Three qubits on a triangle with antisymmetric exchange, and one mode with bond coupling

With Pauli matrices X, Y, Z and an untruncated oscillator a, in units of a's quantum,
H = 0.5(Z₁ + Z₂) + Z₃ + 0.5(X₁Z₂ − Z₁X₂ − X₁Z₃ + Z₁X₃ + X₂Z₃ − Z₂X₃) + a†a + 0.5(X₁Z₂ − Z₁X₂ − X₂Z₃ + Z₂X₃)(a + a†).
Bound the ground energy E from below, by sums of squares and by constraints on the ground state's moments.

Bounds are rounded outwards (lower ones down, upper ones up). Gaps and percentages come from the printed numbers, unless stated otherwise.

H is real. A Ritz state with up to 16 quanta gives E ≤ −3.55557087, which is S ≈ 1.34 below the uncoupled level at −2.214. Dropping the square A†A with A = 0.5(X₁Z₂ − Z₁X₂ − X₂Z₃ + Z₂X₃) + a leaves −1 + 0.5(Z₁ + Z₂) + Z₃ + 0.5(X₁Z₂ + Y₁Y₂ − Z₁X₂ − X₁X₃ − X₁Z₃ + Z₁X₃ − Z₁Z₃ + X₂Z₃ + Y₂Y₃ − Z₂X₃), so E ≥ −3.7239, a gap of 0.13 S.

Any other squares A†A may be dropped too, if what remains acts on the qubits alone. Letting A combine a, a† and qubit operators of the same symmetry gives −3.5606, closing 97% of that gap. Further terms in A, the best pair first, with the runners-up in brackets:
Z₂X₃a and Z₂X₃a†: −3.5575, 99% closed (in their place, the pair with Y₁X₂Y₃a would reach about −3.5583 and that with Z₁Y₂Y₃a −3.5584).
Z₁X₂a and Z₁X₂a†: −3.5568, 99% closed (in their place, the pair with iZ₁Y₂X₃a would reach about −3.5568 and that with Z₃a −3.5569).
iZ₂Y₃a and iZ₂Y₃a†: −3.55596, 99.8% closed (in their place, the pair with Z₁X₂Z₃a would reach about −3.55600 and that with Z₁Y₂Y₃a −3.55613).

Allowing every A that is linear in the oscillator is the same as minimizing ⟨H⟩ over moments of degree 2 with all ⟨A†A⟩ ≥ 0, and gives −3.555611. An eigenstate also has ⟨[H, O]⟩ = 0, which that optimum violates. Of the most violated cases, these four gain most, with shares from unrounded bounds:
[H, X₂a] = 0.5(Z₁ + Z₃) + 0.5i(X₁Y₂ + Y₂X₃) − X₂a + iY₂a + i(X₁Y₂a − Y₂X₃a) + i(X₁Y₂a² + X₁Y₂a†a + Y₂X₃a² + Y₂X₃a†a) has the mean 0.0037. Imposed alone, it closes 7.5% of what is left.
[H, X₁Z₂Z₃a] = −0.5Z₃ + 0.5i(X₁Y₂ − X₁Y₃) + 0.5Y₁Y₂Z₃ − i(X₁Y₂a − X₁Y₃a) − X₁Z₂Z₃a + iY₁Z₂Z₃a + i(X₁Y₂a² + X₁Y₂a†a − X₁Y₃a² − X₁Y₃a†a) has the mean 0.0027. Imposed alone, it closes 5.8% of what is left.
[H, Y₁Y₂a] = 0.5(X₁Z₂ − Z₁X₂) − 0.5i(Y₁X₂X₃ + Y₁Z₂Z₃) − i(X₁Y₂a + Y₁X₂a) − Y₁Y₂a − i(X₁Y₂X₃a − Y₁X₂X₃a − Y₁Z₂Z₃a + Z₁Y₂Z₃a) − i(Y₁X₂X₃a² + Y₁X₂X₃a†a + Y₁Z₂Z₃a² + Y₁Z₂Z₃a†a) has the mean −0.0028. Imposed alone, it closes 5.5% of what is left.
[H, Z₁Z₃a] = 0.5(Z₁X₂ + X₂Z₃) − 0.5i(Y₁Z₂Z₃ + Z₁Z₂Y₃) + i(Y₁a − Y₃a) − Z₁Z₃a − i(Y₁Z₂Z₃a − Z₁Z₂Y₃a) − i(Y₁Z₂Z₃a² + Y₁Z₂Z₃a†a + Z₁Z₂Y₃a² + Z₁Z₂Y₃a†a) has the mean −0.0029. Imposed alone, it closes 4.8% of what is left.
A ground state has ⟨O†[H, O]⟩ ≥ 0 as well, since O cannot lower its energy. One case limits the fourth moment:
O = a²: ⟨X₁Z₂a†²a − Z₁X₂a†²a − X₂Z₃a†²a + Z₂X₃a†²a + 2a†²a²⟩ ≤ 0.

In the table O runs over the products whose commutator fits the degree, and ⟨Oᵢ†[H, Oⱼ]⟩ is a positive matrix. A row keeps the bound from a subset of its constraints if that came out higher.
constraints | moments | lower bound | gap/S | time
degree 2: squares | 199 | −3.555611 | 3.0e-5 | 50 ms
and [H, O] | 199 | −3.55557102 | 1.1e-7 | 60 ms
and O†[H, O] | 199 | −3.55557089* | 1.5e-8 | 0.4 s
degree 4: squares alone | 491 | −3.555611 | 3.0e-5 | 0.6 s
and O†[H, O] for O = a² | 491 | −3.555585 | 1.1e-5 | 0.5 s
and [H, O] | 491 | −3.55557091 | 3.0e-8 | 0.8 s
and O†[H, O] | 491 | −3.55557089* | 1.5e-8 | 10 s
*Proved, but the solver was too inaccurate to tell whether these constraints give more.
Squares of degree 4 alone gain nothing, as their quartic terms cannot cancel. The solver's residuals are bounded with the ground state's ‖aᵏψ‖ ≤ 2ᵏ, which follows from taking those powers for O.

With ⟨H⟩ held below the Ritz bound, the sixth row encloses these moments of the equal mixture of ground states:
moment | first row's optimum (uncertified) | proved
⟨Z₁⟩ | −0.614 | [−0.6142, −0.6140]
⟨Z₂⟩ | −0.114 | [−0.1158, −0.1156]
⟨Z₃⟩ | −0.910 | [−0.9103, −0.9101]
⟨X₁Z₂⟩ | −0.776 | [−0.7767, −0.7765]
⟨Z₁X₂⟩ | 0.941 | [0.9420, 0.9422]
⟨X₁Z₃⟩ | 0.022 | [0.0204, 0.0206]
⟨Z₁X₃⟩ | −0.239 | [−0.2381, −0.2380]
⟨X₂Z₃⟩ | 0.569 | [0.5706, 0.5710]
⟨Z₂X₃⟩ | −0.300 | [−0.3014, −0.3012]